Two electrons and a fixed charge of −0.5 in a trap, lowest ¹Pᵉ state: a two-sided bound from Temple's inequality, and the terms that raise the lower bound

Electrons 1 and 2 move around a fixed centre of charge −0.5. Their distances from it are a and b, and from each other u, and ∇ acts on the coordinates of both. A harmonic trap of frequency 1 pulls both towards the centre. E is the lowest level with orbital angular momentum 1 and even parity whose spatial wave function is symmetric in 1 and 2. In atomic units
  H = −∇²/2 + V, with V = 1/(2a) + 1/(2b) + 1/u + a²/2 + b²/2.
The task is to bound E from both sides, without a basis set. Proved bounds are rounded outwards at each step, starting from unrounded values. The window and the final percentages come from the printed energies, and a number after “at most” is rounded up.

Use Hylleraas's coordinates s = a + b, t = a − b and u. Let p = ab, and let c = (a² + b² − u²)/(2ab) be the cosine of the angle at the centre. So V = 1/u + s/(2p) + s²/4 + t²/4, and the configurations are |t| ≤ u ≤ s. The Cartesian coordinates x₁, y₁, x₂, y₂ are measured from the centre. The lowest state with angular momentum 0 about the z axis is unique and has no nodes beyond those that its symmetry forces, so it is χ times a function of s, t and u that is even in t, where χ = (x₁y₂ − y₁x₂)st. As ∇²χ = 0, ∇²(χf) = χΔf, where Δf = ∇²f + 2∇χ·∇f/χ. Then
  |∇s|² = 2, |∇t|² = 2, |∇u|² = 2, ∇s·∇t = 0, ∇s·∇u = s(1 − c)/u, ∇t·∇u = t(1 + c)/u, Δs = 4/s + 4s/p, Δt = 4/t − 4t/p, Δu = 12/u.

Let E₁ be the next level among states of this form, or the start of their continuum if there is none. On these states (H − E)(H − E₁) ≥ 0, as no level lies between. For a trial state with mean ⟨H⟩ < E₁ and variance σ² = ⟨H²⟩ − ⟨H⟩², that gives
  ⟨H⟩ − σ²/(E₁ − ⟨H⟩) ≤ E ≤ ⟨H⟩ (Temple's inequality).
E₁ may be replaced by a proved lower bound that is still above ⟨H⟩, but not by a variational estimate, which is too high. So first bound E₁ from below.

Leaving out the nonnegative terms 1/(2a) + 1/(2b) + 1/u can only lower each level. What is left is K = −∇²/2 + a²/2 + b²/2. This is an oscillator of frequency 1 in six dimensions, in which the two lowest states of this symmetry have 4 and 6 quanta. This proves E₁ ≥ 9.

So use E₁ ≥ 9. Now take ψ = χP exp(−S). For any function g,
  H(χg exp(−S)) = χ(Wg + ∇S·∇g − Δg/2) exp(−S), with W = V + ΔS/2 − |∇S|²/2.
The variance is the mean square of Hψ/ψ − ⟨H⟩, the deviation of the local energy. Each round shows how much of it lies in a few regions, but chooses its term by scanning a fixed list of 23 terms for P and 4 for S. A constant in a denominator is tried at two values, and the better is used. Terms are ranked by the lower bound that they give. The best term, one of the next four, the one with the lowest ⟨H⟩ and a few drawn at random are shortlisted and optimized more thoroughly, and the best of them is kept. A large variational calculation, which is no part of the proof, is done first to set the regions and the constants, to measure gains and to judge when to stop.
The tables below are only computed. Those of the shortlists use unrounded values, and leave out near-ties with the best. For each state that is kept, P is optimized again after S is rounded, and ⟨H⟩ and σ² are enclosed by quadrature with rigorous error bounds.

Start with S = 0.23(s² + t²) and P = 1.
Then ⟨H⟩ ≈ 8.11797 and σ² ≤ 0.0409. Temple's correction is at most 0.0409/0.882 ≤ 0.0464, which proves 8.0715 ≤ E ≤ 8.1180.

Round 1. Of six regions, which may overlap, those with the most variance are:
  region | probability | share of σ² | mean deviation there
  u < 2 | 19% | 31% | 0.15
  min(a, b) < 0.8 | 15% | 52% | 0.28
  s < 2.5 | 5% | 26% | 0.31
With S = α(s² + t²), some shortlisted terms for P have these values of ∇S·∇g − Δg/2:
  g = s²: −6 − 4s²/p + 8αs²
  g = s: −2/s − 2s/p + 4αs
  g = t²u/s²: −2t²(3 + 2c)/(s²u) − 6u/s² − 2t²u/s⁴ + 8t²u/(s²p) + 2αt⁴(1 + c)/(s²u) + 2αt²(1 − c)/u
  g = su: s(c − 7)/u − 2u/s − 2su/p + 2αs³(1 − c)/u + 2αst²(1 + c)/u + 4αsu
With all the parameters optimized again for each shortlisted term:
  term | its coefficient | ⟨H⟩ | σ² | lower bound
  s in S | −0.19 | 8.11280 | 0.0114 | 8.1000
  s² in P | 0.052 | 8.11318 | 0.0134 | 8.0981
  u/(10 + s) in P | 1.2 | 8.11411 | 0.0329 | 8.0770
  s in P | 0.38 | 8.11265 | 0.0107 | 8.1005
  t²u/s² in P | −0.074 | 8.11544 | 0.0218 | 8.0908
  su in P | 0.079 | 8.11248 | 0.0121 | 8.0989
Keep s in P, although su in P gives a lower ⟨H⟩. Rounded, S = 0.25(s² + t²) and P = 1 + 0.4s.
Then ⟨H⟩ ≈ 8.11267 and σ² ≤ 0.0108. Temple's correction is at most 0.0108/0.887 ≤ 0.0122, which proves 8.1004 ≤ E ≤ 8.1127.

Round 2. Of six regions, which may overlap, those with the most variance are:
  region | probability | share of σ² | mean deviation there
  u < 2 | 18% | 64% | 0.12
  min(a, b) < 0.8 | 13% | 10% | −0.005
  c > 0.6 | 10% | 59% | 0.21
With S = α(s² + t²), some shortlisted terms for P have these values of ∇S·∇g − Δg/2:
  g = t²/(2 + s): −6/(2 + s) + 4t²/(p(2 + s)) + 8αt²/(2 + s) + 2t²/(s(2 + s)²) + 2st²/(p(2 + s)²) − 4αst²/(2 + s)² − 2t²/(2 + s)³
With all the parameters optimized again for each shortlisted term:
  term | its coefficient | ⟨H⟩ | σ² | lower bound
  u in S | −0.089 | 8.108828 | 0.00154 | 8.10710
  su in P | 0.063 | 8.108788 | 0.00124 | 8.10739
  t²u/s² in P | no gain (meaning under about 1% of what is left to gain)
  t²/(2 + s) in P | −0.028 | 8.112640 | 0.0106 | 8.10065
Keep su in P. Rounded, S = 0.259(s² + t²) and P = 1 + 0.25s + 0.064su.
Then ⟨H⟩ ≈ 8.108792 and σ² ≤ 0.00125. Temple's correction is at most 0.00125/0.891 ≤ 0.00141, which proves 8.10738 ≤ E ≤ 8.10880.

Round 3. Of six regions, which may overlap, those with the most variance are:
  region | probability | share of σ² | mean deviation there
  u < 2 | 17% | 34% | −0.002
  min(a, b) < 0.8 | 13% | 36% | 0.007
  c > 0.6 | 8% | 27% | 0.011
With S = α(s² + t²), some shortlisted terms for P have these values of ∇S·∇g − Δg/2:
  g = s³: −12s − 6s³/p + 12αs³
  g = t²: −6 + 4t²/p + 8αt²
  g = u³/s²: −6u(3 + c)/s² − 2u³/s⁴ + 4u³/(s²p) + 6αt²u(1 + c)/s² − 8αu³/s² + 6αu(1 − c)
With all the parameters optimized again for each shortlisted term:
  term | its coefficient | ⟨H⟩ | σ² | lower bound
  t²/(2 + s) in P | −0.046 | 8.108744 | 9.25×10⁻⁴ | 8.10771
  t² in S | 0.0038 | 8.108748 | 0.00101 | 8.10762
  s³ in P | 0.0024 | 8.108715 | 9.16×10⁻⁴ | 8.10769
  t² in P | −0.0091 | 8.108747 | 9.48×10⁻⁴ | 8.10768
  u³/s² in P | no gain
Keep t²/(2 + s) in P, although s³ in P gives a lower ⟨H⟩. Rounded, S = 0.258(s² + t²) and P = 1 + 0.2s + 0.06su − 0.04t²/(2 + s).
Then ⟨H⟩ ≈ 8.108745 and σ² ≤ 9.36×10⁻⁴. Temple's correction is at most 9.36×10⁻⁴/0.891 ≤ 0.00106, which proves 8.10768 ≤ E ≤ 8.10875.
In one more round, the computed lower bound comes within the search's tolerance of the large calculation's E, and the search stops without proving it.

The window is 0.0011 wide. The large variational calculation gives E ≈ 8.10853 and E₁ ≤ 9.99 (computed). So 79% of the window lies below E, and a better bound on E₁ could cut Temple's correction by at most 53%.